Hydrogen in a three-quarter ball with a Robin wall: local-energy bounds

In atomic units, H = −½∇² − 1/r acts in the 3D continuum region r < 6, 0 < φ < 3π/2, with ∂ψ/∂r = −0.25ψ at r = 6 and ψ = 0 on the flat part of the boundary. The wave function is regular at r = 0. Bound E, the lowest level with the angular factor (sin θ)^(2/3) sin(2φ/3), from both sides. Levels are counted within that sector.

Bounds are rounded outwards (lower ones down, upper ones up). Gaps come from the printed numbers.

The angular factor is an eigenfunction of the angular Laplacian with eigenvalue −10/9. Put r = 6x and write the radial function as r^(2/3) f(x). On 0 < x < 1,
  Hf = [−3x f″ − 10f′ − 36f]/(216x).
The boundary condition is f′(1) = −(13/6)f(1). If f > 0 inside, E lies between the extremes of the local energy e = Hf/f (Barta). For e to stay finite, f needs f′(0) = −(18/5)f(0) (the cusp).

For f = a₀ + a₁x + a₂x² that means 18a₀ + 5a₁ = 0 and 13a₀ + 19a₁ + 25a₂ = 0, so f = 125 − 450x + 277x². It has a zero between 0 and 1/2, since f(1/2) = −123/4, and gives no bound.

Degree 7 allows:
  f = 150 − 540x + 981x² − 1162x³ + 962x⁴ − 542x⁵ + 186x⁶ − 29x⁷,
  f′ = −540 + 1962x − 3486x² + 3848x³ − 2710x⁴ + 1116x⁵ − 203x⁶,
  f″ = 1962 − 6972x + 11544x² − 10840x³ + 5580x⁴ − 1218x⁵,
  216x·Hf = −6066x + 20460x² − 31280x³ + 24988x⁴ − 8388x⁵ − 1012x⁶ + 1044x⁷,
  e = (−3033 + 10230x − 15640x² + 12494x³ − 4194x⁴ − 506x⁵ + 522x⁶)/(16200 − 58320x + 105948x² − 125496x³ + 103896x⁴ − 58536x⁵ + 20088x⁶ − 3132x⁷).
Expand both polynomials in x^j(1 − x)^(7 − j):
j | numerator | denominator | ratio
0 | −3033 | 16200 | −0.1872
1 | −11001 | 55080 | −0.1997
2 | −17953 | 96228 | −0.1866
3 | −18411 | 96444 | −0.1909
4 | −12173 | 61992 | −0.1964
5 | −4767 | 25056 | −0.1903
6 | −1147 | 5940 | −0.1931
7 | −127 | 648 | −0.1960
The denominators are positive, so f has no other zero and e is a weighted mean of the ratios. Rows 1 and 2, rounded outwards, prove −0.1998 ≤ E ≤ −0.1865. Subdivision sharpens that to −0.1960 ≤ E ≤ −0.1872, with e least at x = 1.

Degree 8 does better:
  f = 295 − 1062x + 1942x² − 2360x³ + 2102x⁴ − 1397x⁵ + 663x⁶ − 199x⁷ + 28x⁸,
  f′ = −1062 + 3884x − 7080x² + 8408x³ − 6985x⁴ + 3978x⁵ − 1393x⁶ + 224x⁷,
  f″ = 3884 − 14160x + 25224x² − 27940x³ + 19890x⁴ − 8358x⁵ + 1568x⁶,
  216x·Hf = −12260x + 43368x² − 74792x³ + 77998x⁴ − 49158x⁵ + 15136x⁶ + 220x⁷ − 1008x⁸,
  e = (−6130 + 21684x − 37396x² + 38999x³ − 24579x⁴ + 7568x⁵ + 110x⁶ − 504x⁷)/(31860 − 114696x + 209736x² − 254880x³ + 227016x⁴ − 150876x⁵ + 71604x⁶ − 21492x⁷ + 3024x⁸).
Expand both polynomials in x^j(1 − x)^(8 − j):
j | numerator | denominator | ratio
0 | −6130 | 31860 | −0.19240
1 | −27356 | 140184 | −0.19514
2 | −57248 | 298944 | −0.19150
3 | −73293 | 379080 | −0.19334
4 | −60684 | 314496 | −0.19296
5 | −33018 | 172908 | −0.19096
6 | −11886 | 61776 | −0.19240
7 | −2529 | 13176 | −0.19194
8 | −248 | 1296 | −0.19136
Rows 1 and 5, rounded outwards, prove −0.19515 ≤ E ≤ −0.19095. Subdivision sharpens that to −0.19333 ≤ E ≤ −0.19135, with e least near x = 0.18.

The next level in the sector is Δ ≈ 0.254 higher. Polynomials fitted to flatten e about a numerical solution's energy, checked exactly, give:
degree | lower | upper | gap/Δ | seconds
4 | −0.26 | −0.10 | 0.63 | 0.007
6 | −0.1955 | −0.1893 | 0.024 | 0.01
8 | −0.19254 | −0.19242 | 4.7e-4 | 0.02
10 | −0.1924842 | −0.1924830 | 4.7e-6 | 0.02
13 | −0.19248359591 | −0.19248359525 | 2.6e-9 | 0.03

At E ≈ −0.1925 the eigenfunction's series begins 1 − 3.6x + 6.58x² − 8.06x³ + 7.42x⁴ − 5.47x⁵, and f/295 begins 1 − 3.6x + 6.58x² − 8x³ + 7.13x⁴ − 4.74x⁵. The printed f of degree 8 has ⟨r⟩ ≈ 3.450, against 3.444 for the eigenfunction (both uncertified). Its bounds are 0.0078 Δ apart, while its mean energy is only 4.1e-6 Δ above E (from unrounded values).

The sector's lowest level of H + g/r is concave in g, with slope ⟨1/r⟩. Local-energy bounds put it above −0.188907 at g = 0.01, above −0.196086 at g = −0.01 and below −0.192483 at g = 0. The two chords give 0.3576 ≤ ⟨1/r⟩ ≤ 0.3603.